Random springs in a harmonic Shastry–Sutherland lattice: the zero-point energy

Atoms of mass 1 on the infinite Shastry–Sutherland lattice (a square lattice with orthogonal diagonals in every second square) have one displacement x each. A site has 4 square bonds and 1 diagonal bond. A bond costs ½K(x_i − x_j)², with K = 1 (square) and 1 (diagonal), and each site has a tether x². Independently, with probability 1/2, each bond has its stiffness multiplied by 9.
Bound the quantum ground-state energy per atom, e, with ħ = 1.

Bounds and ranges, including those in percent, are rounded outwards (lower ends down, upper ends up). Gaps and other percentages come from the printed bounds.

Let ξ = 1 or 9 be the factor on a bond's stiffness, so that ξ_k = ⟨ξᵏ⟩ = 5, 41, 365, 3281. With D the force-constant matrix in mass-weighted coordinates, e = ½ tr √D per atom. This is 1.30276 to 1.30277 if every ξ = 1, and 3.31813 to 3.31814 if every ξ = 9. It is jointly concave in the ξ's and, as a trace norm, jointly convex in their square roots. By Jensen's inequality, the uniform crystal with ξ = 5 gives e ≤ 2.523, and that with ξ = 4 = ⟨√ξ⟩² gives e ≥ 2.280. Raising one ξ lowers D^(−1/2), and with it the slope of e in any other, so e is also concave in the probability. Two pure domains thus give e ≥ 1/2 × 1.30276 + 1/2 × 3.31813 ≥ 2.310.

At most μ₀ = 1 mode per atom can have ω > 0. The moments μ_k = tr Dᵏ per atom are sums over closed walks on the springs. Staying on one has the weight K(1/m_i + 1/m_j), and stepping to another at the same atom ±K/m (a tether is a spring with one end fixed). Using one bond j times brings a factor ξ_j:
μ₁ = 2 + 5ξ₁ = 27
μ₂ = 4 + 20ξ₁ + 10ξ₂ + 20ξ₁² = 1014
μ₃ = 8 + 60ξ₁ + 60ξ₂ + 120ξ₁² + 20ξ₃ + 120ξ₁ξ₂ + 54ξ₁³ = 44418
μ₄ = 16 + 160ξ₁ + 240ξ₂ + 480ξ₁² + 160ξ₃ + 960ξ₁ξ₂ + 432ξ₁³ + 40ξ₄ + 320ξ₁ξ₃ + 180ξ₂² + 712ξ₁²ξ₂ + 56ξ₁⁴ = 2114476

Now 2e sums ω over the modes, and μ_k sums ω²ᵏ. By Hölder's inequality, e ≤ ½√(μ₀μ₁) ≤ 2.5981 and e ≥ ½√(μ₁³/μ₂) ≥ 2.2029. Polynomials that are nonnegative for ω ≥ 0 and have no odd power beyond ω, summed over the modes, do better:
(ω − 4)²(ω − 7)²(ω² + 22ω + 149) = ω⁶ − 158ω⁴ + 13605ω² − 74536ω + 116816 ≥ 0, so 149072e ≤ 116816μ₀ + 13605μ₁ − 158μ₂ + μ₃, or e ≤ 2.4711.
ω(ω − 5)²(ω − 7)²(179ω³ + 4296ω² + 37081ω + 120960) = 179ω⁸ − 27717ω⁶ + 1642929ω⁴ − 56182175ω² + 148176000ω ≥ 0, so 296352000e ≥ 56182175μ₁ − 1642929μ₂ + 27717μ₃ − 179μ₄, or e ≥ 2.3743.

Such polynomials with n double roots need the moments up to μ_2n, and the best roots are Gauss nodes. The moments are exact, from an expansion in the fluctuations of ξ with the listed number of terms.
n | μ_2n/μ_(2n−1) | terms | e ≥ | e ≤ | gap/upper bound | seconds from n − 1 to n
2 | 47.6 | 153 | 2.381 | 2.469 | 3.6% | 0.003
3 | 52.1 | 1341 | 2.4260 | 2.4541 | 1.1% | 0.009
4 | 54.7 | 11108 | 2.4401 | 2.4509 | 0.44% | 0.05
5 | 56.6 | 89245 | 2.4454 | 2.4500 | 0.19% | 0.6
6 | 57.9 | 703052 | 2.44763 | 2.44965 | 0.082% | 5
In all, 2.44763 ≤ e ≤ 2.44965.

The random mixture lies 5.93% to 6.03% above two pure domains. At other probabilities, with n = 5:
probability | μ₁ | μ₂ | e ≥ | e ≤ | excess over domains
0.1 | 11 | 194.8 | 1.5548 | 1.5584 | 3.3% to 3.6%
0.25 | 17 | 454 | 1.9119 | 1.9170 | 5.8% to 6.2%
0.75 | 37 | 1734 | 2.9085 | 2.9121 | 3.3% to 3.5%
0.9 | 43 | 2242.8 | 3.15862 | 3.16160 | 1.34% to 1.45%